Eight impenetrable particles of unequal masses

Point particles of masses 2, 4, 3, 4, 2, 4, 1 and 4 keep that order in a hard box of length 1. H = −Σ(1/mᵢ)∂ᵢ², and ψ vanishes at every contact, so this is a billiard in an 8-simplex. Bound its ground energy E, in units of π².

Bounds are rounded outwards (lower ones down, upper ones up). Percentages come from the printed bounds.

Equal masses m are free fermions with E = 204/m, and adding mass lowers E, so 51 ≤ E ≤ 204.

Let s₀, …, s₈ be the gaps. Their product φ is positive, and its local energy Hφ/φ, whose minimum is a lower bound (Barta), is 1/(s₀s₁) + 1/(2s₁s₂) + 2/(3s₂s₃) + 1/(2s₃s₄) + 1/(s₄s₅) + 1/(2s₅s₆) + 2/(s₆s₇) + 1/(2s₇s₈). Apply AM–GM with the weights (7, 3, 5, 3, 6, 3, 8, 5)/40. The resulting monomial is least at s = (7, 10, 8, 8, 9, 9, 11, 13, 5)/80, so π²E ≥ 8×40³/(5⁵·7⁷·8²⁴·9¹⁸·10¹⁰·11¹¹·12¹⁵·13¹³·14⁷·15⁵·20⁵)^(1/40), or E ≥ 49.55.

Dropping the kinetic energy of every (k + 1)-th particle turns it into a wall that may stand anywhere. A block between walls costs e/length², and by Hölder the blocks together cost at least (Σ∛e)³. Unequal blocks are triangles and tetrahedra, certified by finite elements. Their e and all cube roots are rounded down.

k | frozen particles | blocks' masses and e | cost
1 | 1, 3, 5, 7 | (4) 1/4; (4) 1/4; (4) 1/4; (4) 1/4 | (0.629 + 0.629 + 0.629 + 0.629)³ ≥ 15.92
1 | 2, 4, 6, 8 | (2) 1/2; (3) 1/3; (2) 1/2; (1) 1 | (0.793 + 0.693 + 0.793 + 1)³ ≥ 35.25
2 | 1, 4, 7 | (4, 3) 1.450; (2, 4) 1.821; (4) 1/4 | (1.131 + 1.221 + 0.629)³ ≥ 26.49
2 | 2, 5, 8 | (2) 1/2; (3, 4) 1.450; (4, 1) 2.812 | (0.793 + 1.131 + 1.411)³ ≥ 37.09
2 | 3, 6 | (2, 4) 1.821; (4, 2) 1.821; (1, 4) 2.812 | (1.221 + 1.221 + 1.411)³ ≥ 57.20
3 | 1, 5 | (4, 3, 4) 3.835; (4, 1, 4) 6.027 | (1.565 + 1.819)³ ≥ 38.75
3 | 2, 6 | (2) 1/2; (3, 4, 2) 5.043; (1, 4) 2.812 | (0.793 + 1.714 + 1.411)³ ≥ 60.14
3 | 3, 7 | (2, 4) 1.821; (4, 2, 4) 4.446; (4) 1/4 | (1.221 + 1.644 + 0.629)³ ≥ 42.65
3 | 4, 8 | (2, 4, 3) 5.043; (2, 4, 1) 7.895 | (1.714 + 1.991)³ ≥ 50.85

Each particle moves in k of its k + 1 rows, so E ≥ 15.92 + 35.25 ≥ 51.17, E ≥ (26.49 + 37.09 + 57.20)/2 ≥ 60.39 and E ≥ (38.75 + 60.14 + 42.65 + 50.85)/3 ≥ 64.13. From above, try Πsᵃ, with a power a for each gap.

gap | adjacent Σ1/m | a | Σ(1/m)/(2a − 1) | mean s
s₀ | 1/2 | 5/4 | 1/3 | 3.5/34.5 = 0.101
s₁ | 1/2 + 1/4 = 3/4 | 3/2 | 3/8 | 4/34.5 = 0.116
s₂ | 1/4 + 1/3 = 7/12 | 5/4 | 7/18 | 3.5/34.5 = 0.101
s₃ | 1/3 + 1/4 = 7/12 | 5/4 | 7/18 | 3.5/34.5 = 0.101
s₄ | 1/4 + 1/2 = 3/4 | 3/2 | 3/8 | 4/34.5 = 0.116
s₅ | 1/2 + 1/4 = 3/4 | 3/2 | 3/8 | 4/34.5 = 0.116
s₆ | 1/4 + 1 = 5/4 | 7/4 | 1/2 | 4.5/34.5 = 0.130
s₇ | 1 + 1/4 = 5/4 | 7/4 | 1/2 | 4.5/34.5 = 0.130
s₈ | 1/4 | 1 | 1/4 | 3/34.5 = 0.087

With Σ(2a + 1) = 34.5 and the fourth column's sum, Dirichlet's integral gives π²E ≤ 33.5×32.5×(251/72)/4. A polynomial factor improves on it:

degree | terms | E ≤ | excess over 64.13 | time
0 | 1 | 96.15 | 50% | 4 ms
1 | 9 | 95.70 | 49% | 5 ms
2 | 45 | 87.51 | 36% | 7 ms
3 | 165 | 85.78 | 34% | 30 ms

So 64.13 ≤ E ≤ 85.78, where the lower bound is that of k = 3. The last trial state has the mean gaps (0.098, 0.113, 0.105, 0.105, 0.114, 0.115, 0.135, 0.134, 0.081).